The ground-state spin of Ni₁₆ as a ring of 4 linked cubanes

All 16 sites are Ni²⁺ (s = 1). H = Σ J Sᵢ·Sⱼ over 28 bonds (model values, cm⁻¹):
J = 12 on 1–2, 1–3, 1–4, 2–3, 2–4, 3–4, 5–6, 5–7, 5–8, 6–7, 6–8, 7–8, 9–10, 9–11, 9–12, 10–11, 10–12, 11–12, 13–14, 13–15, 13–16, 14–15, 14–16, 15–16
J = 10 on 1–16, 4–5, 8–9, 12–13
Without diagonalizing, which total spin from 0 to 16 has the least energy E(S)? M is the total Sᶻ.

Bounds are rounded outwards (lower ones down, upper ones up) unless marked “about”. Differences and the percentage come from the printed bounds.

Lieb–Mattis fails on the loop 1–2–3–1, with its 3 antiferromagnetic bonds. A best collinear state turns 2, 3, 5, 6, 9, 10, 13, 16 down and frustrates 1–4, 2–3, 5–6, 7–8, 9–10, 11–12, 13–16, 14–15, for an energy −328 + 2×96 = −136 and |M| = 0. A matrix-product state certifies E(0) ≤ −221.03. Any sector with a lower bound above that is out.

Split H − 24M into solvable pieces, whose minima add up to a lower bound. S(A) sums the spins on the sites A, and a ⊗ b → c gives the sizes of two spins and of their sum. M′ is a piece's own M:
  10 S₁·S₁₆ is least at 1 ⊗ 1 → 0: 10×(−2) = −20; likewise S₄·S₅, S₈·S₉ and S₁₂·S₁₃
  6 S(1,2,3,4)² − 24M′ is least at spin 1: 6×2 − 24×1 = −12; likewise S(5,6,7,8)², S(9,10,11,12)² and S(13,14,15,16)²
The pieces' fields total 24 on every site. Subtract the squares' s(s+1) terms, 192. The sum is −4×20 − 4×12 − 192 = −320, so at M = S, E(S) ≥ −320 + 24S. That reaches −221.03 at S ≈ 4.12, and excludes S ≥ 5.

A moment bound minimizes ⟨H⟩ requiring only ⟨O†O⟩ ≥ 0 for spin polynomials O of a given degree (at degree 3, scalars and vectors on connected sites), and that S² acts as S(S+1) in the moments used. Optimality adds two facts about a sector's lowest state: ⟨[H, Sᵢ·Sⱼ×Sₖ]⟩ = 0, and ⟨[O, [H, O]]⟩ ≥ 0 for O = Σ c Sᵢ·Sⱼ. Certified bounds on E(S) (costs are for S = 0), with a dash where one wasn't run:
S | multiplets | degree 1 (13 moments, <0.1 s) ≥ | degree 2 (399, 0.5 s) ≥ | + optimality (399, 0.8 s) ≥ | + degree 3 (1114, 2 s) ≥ | trial ≤
0 | 227,475 | −272.01 | −223.88 | −223.19 | −221.31 | −221.03
1 | 625,992 | −269.01 | −220.57 | −219.84 | −217.63 | −214.90
2 | 877,320 | −263.01 | −213.61 | – | – | –
3 | 945,504 | −254.01 | −203.10 | – | – | –
4 | 854,880 | −242.01 | −189.16 | – | – | –
The spins not listed are already excluded.

Degree 1 removes none; degree 2 removes S = 1 to 4. E(0) is enclosed to 0.28 cm⁻¹ (0.13% of 221.03). So the ground state has S = 0, as the collinear state suggests. The lowest level of another spin lies between −217.63 + 221.03 = 3.4 and −214.9 + 221.31 = 6.41 cm⁻¹ higher. In H − hM, no higher spin crosses before h = 3.4 cm⁻¹, about 3.6 T at g = 2 (0.9337 cm⁻¹ per tesla).

Uncertified, symmetrized ⟨Sᵢ·Sⱼ⟩ at S = 0 in the last relaxation (trial state in brackets), for one bond of each symmetry class: −0.02 (0.00) on 1–2, −1.46 (−1.50) on 1–4, −1.32 (−1.33) on 1–16, −1.96 (−2.00) on 2–3.